A trapped electron with 42 nuclei, in a field

An electron spin 1/2 has H = 300 Sᶻ + Σ A S·I (model values, MHz) with 6 × ³⁵Cl (I = 3/2, A = 20), 12 × ²³Na (I = 3/2, A = 2) and 24 × ³⁵Cl (I = 3/2, A = 1). Bound the lowest energy E at M = Sᶻ + Σ Iᶻ = −77/2, 1/2 and 63/2.

Bounds are rounded outwards (lower ones down, upper ones up), and the pieces' minima and the coefficients in Hψ/ψ are rounded down. Gains and percentages come from the printed bounds.

A star of bonds has no sign problem, so by Perron–Frobenius each group's total spin K is maximal in the lowest state, K = (9, 18, 36). Give each a piece A S·K + βSᶻ − μm, with m = Sᶻ + Kᶻ. These sum to H − μM if Σβ = 300 + 2μ, and then E ≥ μM + the sum of their minima. Their lower Breit–Rabi levels are −A/4 − μm − ½√(A²(K+½)² + 2Aβm + β²), or AK/2 ± β/2 − μm in the stretched states m = ±(K+½). With μ = 0, β = (265, 27, 8) gives E ≥ −226.600 − 32.076 − 22.410 = −281.086 at every M.

Barta's bound is E ≥ min Hψ/ψ for any ψ > 0, with the off-diagonal elements made negative. View a group as 2K qubits with n up, and take ψ = Π zⁿ. To the diagonal energy, flip-flops add −Σ|A|z(2K − n)/2 with the electron up, and −Σ|A|n/(2z) with it down.

M = −77/2. The basis state Sᶻ = −1/2, Kᶻ = (9, −11, −36) gives E ≤ −(300 + 20×9 − 2×11 − 1×36)/2 = −211. With μ = −1.2 the minima are:
  A = 20, β = 117, at m = 17/2: −5 + 10.2 − ½√(190² + 39780 + 117²) ≥ −144.441
  A = 2, β = 120, at m = −25/2: −0.5 − 15 − ½√(37² − 6000 + 120²) ≥ −64.920
  A = 1, β = 60.6, at m = −73/2 (stretched): 18 − 30.3 − 43.8 ≥ −56.100
So E ≥ −144.441 − 64.920 − 56.100 + 46.2 = −219.261. With z = (1.8, 0.73, 0.27), Hψ/ψ is at least:
  electron up, Σn = 24: −336 + 28n₁ + 1.73n₂ + 0.635n₃, least at (0, 0, 24): −320.76
  electron down, Σn = 25: −24 − 15.556n₁ − 2.37n₂ − 2.352n₃, least at (18, 7, 0): −320.598
So E ≥ −320.76 by Barta. Diagonalizing 627 states certifies [−216.470, −216.469], with ⟨Kᶻ⟩ ≈ (8.85, −11.13, −35.74).

M = 1/2. The basis state Sᶻ = −1/2, Kᶻ = (9, 18, −26) gives E ≤ −(300 + 20×9 + 2×18 − 1×26)/2 = −245. With μ = −0.6 the minima are:
  A = 20, β = 128.8, at m = 17/2: −5 + 5.1 − ½√(190² + 43792 + 128.8²) ≥ −155.208
  A = 2, β = 49, at m = 29/2: −0.5 + 8.7 − ½√(37² + 2842 + 49²) ≥ −32.458
  A = 1, β = 121, at m = −47/2: −0.25 − 14.1 − ½√(36.5² − 5687 + 121²) ≥ −65.061
So E ≥ −155.208 − 32.458 − 65.061 − 0.3 = −253.027. With z = (1.9, 1.9, 2), Hψ/ψ is at least:
  electron up, Σn = 63: −458.4 + 29n₁ + 2.9n₂ + 1.5n₃, least at (0, 0, 63): −363.9
  electron down, Σn = 64: −24 − 15.264n₁ − 1.527n₂ − 0.75n₃, least at (18, 36, 10): −361.224
So E ≥ −363.9 by Barta. Diagonalizing 1406 states certifies [−249.527, −249.526], with ⟨Kᶻ⟩ ≈ (8.92, 17.38, −25.31).

M = 63/2. The basis state Sᶻ = −1/2, Kᶻ = (9, 18, 5) gives E ≤ −(300 + 20×9 + 2×18 + 1×5)/2 = −260.5. With μ = −0.46 the minima are:
  A = 20, β = 144, at m = 17/2: −5 + 3.91 − ½√(190² + 48960 + 144²) ≥ −163.722
  A = 2, β = 30, at m = 33/2: −0.5 + 7.59 − ½√(37² + 1980 + 30²) ≥ −25.503
  A = 1, β = 125.08, at m = 13/2: −0.25 + 2.99 − ½√(36.5² + 1626.04 + 125.08²) ≥ −65.457
So E ≥ −163.722 − 25.503 − 65.457 − 14.49 = −269.172. With z = (2.1, 3.8, 8.6), Hψ/ψ is at least:
  electron up, Σn = 94: −800.4 + 31n₁ + 4.8n₂ + 4.8n₃, least at (0, 36, 58): −349.2
  electron down, Σn = 95: −24 − 14.762n₁ − 1.264n₂ − 0.559n₃, least at (18, 36, 41): −358.139
So E ≥ −358.139 by Barta. Diagonalizing 893 states certifies [−265.288, −265.287], with ⟨Kᶻ⟩ ≈ (8.90, 17.40, 5.69).

Each bound's distance from the upper end of E's enclosure, relative to that end's gain below the basis state. The last two bounds optimize a log ψ that is quadratic in the n's:
M | gain | pieces | Barta | quadratic, lower | quadratic, upper
−77/2 | 5.469 | 51% | 1907% | −222.92 (118%) | −216.415 (0.99%)
1/2 | 4.526 | 77% | 2527% | −256.53 (155%) | −249.492 (0.75%)
63/2 | 4.787 | 81% | 1940% | −271.65 (133%) | −265.253 (0.71%)